Two-electron density-matrix bounds for quintet TiCO, (4e, 10o)

The model geometry, chosen for the quintet, is linear, with these bond lengths in Å: Ti–C 1.99; C–O 1.18. H is the Coulomb Hamiltonian of 4 electrons in the 10 natural orbitals of a ⁵A₁ CASSCF/cc-pVDZ solution, with 16 inner orbitals (10 a₁, 3 b₁, 3 b₂) kept full. This finite model is defined by its integrals in double precision, and its lower bounds say nothing about the continuum.

Orbitals (C2v labels; main atomic weights; outer means beyond the valence shells):
1 (a₁): Ti 4sσ
2 (a₂): Ti 3dδ
3 (b₁), 4 (b₂): π(Ti–C); Ti 3d 71%, C 2p 17%
5 (b₁), 6 (b₂): π*(Ti–C, C–O); C 2p 44%, Ti 3d 27%, non-valence 16%
7 (a₁): Ti 3dσ
8 (a₂): outer Ti dδ
9 (a₁): Ti 3dδ
10 (a₁): outer Ti sσ

The determinant Φ with occupations |1111000000⟩ and unpaired spins up lies at −961.1191 hartree. E is H's lowest quintet eigenvalue, in millihartree (mEh) from there, and −E will be called the correlation energy. How closely does each positivity condition bound E, and what does it forbid?

Energy bounds are rounded outwards (lower ones down, upper ones up). The gaps and percentages that follow come from the printed numbers, and are rounded down where marked ≥.

⟨H⟩ is linear in the one- and two-electron density matrices (the moments), so its minimum under conditions that every state obeys is a lower bound, here certified in interval arithmetic. The minimizing moments are called the optimum. With annihilators a, occupations n = a†a and their total N, ⟨B†B⟩ ≥ 0 for any linear combination B of monomials aa (D), a†a† (Q) or a†a (G). For aaa (T1) or a†aa (T2), the three-electron terms cancel in ⟨B†B + BB†⟩ ≥ 0. T2′ is ⟨B†B + CC†⟩ ≥ 0, where C is of type a†aa and B adds single annihilators to it. The moments are averaged over the quintet (Ψ's below, too), and obey the sum rules ⟨S²⟩ = 6 and ⟨X(N − 4)⟩ = 0 for X = 1 or a†a. So the 4 electrons form 0 singlet and 6 triplet pairs, and the 16 holes 33 and 87. The 722 distinct moments fill blocks of these sizes.
operators | A₁ | A₂ | B₁ | B₂
D, Q, spin 0 | 19 | 12 | 12 | 12
D, Q, spin 1 | 9 | 12 | 12 | 12
G, spin 0 | 28 | 24 | 24 | 24
G, spin 1 | 28 | 24 | 24 | 24
T1, spin 1/2 | 84 | 82 | 82 | 82
T1, spin 3/2 | 24 | 32 | 32 | 32
T2, spin 1/2 | 256 | 248 | 248 | 248
T2, spin 3/2 | 108 | 114 | 114 | 114

H couples Φ by V = 118 mEh to a function with occupations |1100110000⟩ that lies Δ = 391 above it, so those two alone reach about Δ/2 − √(V² + Δ²/4) = −33. Full CI (54 ⁵A₁ functions) gives a state Ψ with the leading weights |1111000000⟩ 0.920, |1100110000⟩ 0.055, |1001100100⟩ 0.0036, |1010010100⟩ 0.0036, |1010101000⟩ 0.0027, |1001011000⟩ 0.0027 and occupations 0.993, 0.981, 0.933, 0.933, 0.067, 0.067, 0.011, 0.010, 0.003, 0.003. Ψ proves E ≤ −46.937 and is numerically exact, so a lower bound's gap to that is its own slack. Among cheaper upper bounds, CISD (31 functions) gives −45.94 and CISDT (51 functions) gives −46.40, with excitations counted by orbital occupations.

In the ladder, Pauli caps each spin orbital at one electron. An eigenvalue is the least value of a condition's mean square over B with coefficients of norm 1, and the last column has those below −10⁻⁵ of the next two conditions, at each optimum.
conditions | E ≥ | gap | gap over −E | seconds | eigenvalues
D | −288 | 241.063 | 514% | 0.2 | Q −0.86, G −1.3
D+Pauli | −288 | 241.063 | 514% | 0.2 | Q −0.86, G −1.3
DQ | −281 | 234.063 | 499% | 0.2 | G −0.67, T1 −0.35
DG | −49.30 | 2.363 | 5.0% | 0.3 | –
DQG | −49.30 | 2.363 | 5.0% | 0.3 | T2 −0.0041
DQG+T1 | −49.30 | 2.363 | 5.0% | 0.8 | T2 −0.0041, T2′ −0.0041
DQG+T2 | −47.551 | 0.614 | 1.3% | 7.6 | T2′ −0.00048
DQG+T1+T2 | −47.551 | 0.614 | 1.3% | 8.8 | T2′ −0.00048
DQG+T1+T2′ | −47.261 | 0.324 | 0.69% | 7.5 | –

The D+Pauli optimum violates Q, for example on orbital 2 [Ti 3dδ]. For B = a†₂↑a†₂↓, B†B = (1−n₂↑)(1−n₂↓) = 1 − n₂↑ − n₂↓ + n₂↑n₂↓ has the mean 0.019 in Ψ, but −0.797 in that optimum. In all, Q closes 2.9% of the D+Pauli gap. Imposing this inequality alone gains next to nothing.

The DQ optimum violates G, for example on orbitals 2 [Ti 3dδ], 3, 4 [π(Ti–C)] and 9 [Ti 3dδ]. Take B₁ = a†₄↑a₂↑ and B₂ = a†₃↑a₉↑.
rounded mean of | Ψ | DQ
B₁†B₁ = n₂↑(1−n₄↑) = n₂↑ − n₂↑n₄↑ | 0.183 | 0.129
B₂†B₂ = (1−n₃↑)n₉↑ = n₉↑ − n₃↑n₉↑ | 0.001 | 0.062
B₁†B₂ = a†₂↑a₄↑a†₃↑a₉↑ = a†₂↑a†₃↑a₉↑a₄↑ | 0.000 | −0.202
In the last column the cross term's size exceeds the Cauchy–Schwarz limit √(0.129×0.062) = 0.089. For B = B₁ + B₂, ⟨B†B⟩ = 0.129 + 0.062 − 2×0.202 = −0.213, against 0.184 in Ψ. In all, G closes 99% of the DQ gap. Imposing this 2×2 block alone gains next to nothing. All of G on these 4 orbitals gives E ≥ −271, or 4.3% of the gain from G.

Q adds next to nothing to DG.

T1 adds next to nothing to DQG.

T2 closes 74% of the DQG gap. Its eigenvalue −0.0041 at that optimum belongs to B = 0.34 n₃↑a₂↑ − 0.34 n₄↑a₂↑ + 0.26 n₅↑a₂↑ − 0.26 n₆↑a₂↑ + 0.21 n₃↓a₂↑ + …

T2 closes 74% of the DQG+T1 gap. Its eigenvalue −0.0041 at that optimum belongs to B = 0.34 n₃↑a₂↑ − 0.34 n₄↑a₂↑ + 0.26 n₅↑a₂↑ − 0.26 n₆↑a₂↑ + 0.21 n₃↓a₂↑ + …

T2′ closes 47% of the DQG+T1+T2 gap. Its eigenvalue −0.00048 at that optimum belongs to B = 0.81 a₅↑ + 0.20 a†₆↑a₄↑a₃↑ − 0.19 n₆↑a₃↑ + 0.19 a†₆↑a₅↑a₄↑ − 0.16 a†₆↓a₆↑a₃↓ + …

The optima's moments, here and above, are uncertified. In this selection, n with no arrow counts both spins, and S is an orbital's spin.
rounded mean of | Ψ | DQG+T1+T2′ | DQG+T1 | DQG | DQ
n₁ | 0.993 | 0.992 | 0.987 | 0.987 | 0.166
n₂ | 0.981 | 0.977 | 0.951 | 0.951 | 0.968
n₃, n₄ | 0.933 | 0.932 | 0.924 | 0.924 | 0.885
n₅, n₆ | 0.067 | 0.068 | 0.070 | 0.070 | 0.338
n₇ | 0.011 | 0.012 | 0.019 | 0.019 | 0.010
n₈ | 0.010 | 0.010 | 0.011 | 0.011 | 0.051
n₉ | 0.003 | 0.005 | 0.036 | 0.036 | 0.353
n₁₀ | 0.003 | 0.003 | 0.006 | 0.006 | 0.006
S₁·S₂ | 0.244 | 0.243 | 0.236 | 0.236 | 0.000
S₁·S₃ | 0.232 | 0.232 | 0.230 | 0.230 | 0.050

So −47.261 ≤ E ≤ −46.937. CISD provably holds at least 45.94/49.30 ≥ 93.1% of the correlation energy by DQG, and 45.94/47.261 ≥ 97.2% by DQG+T1+T2′.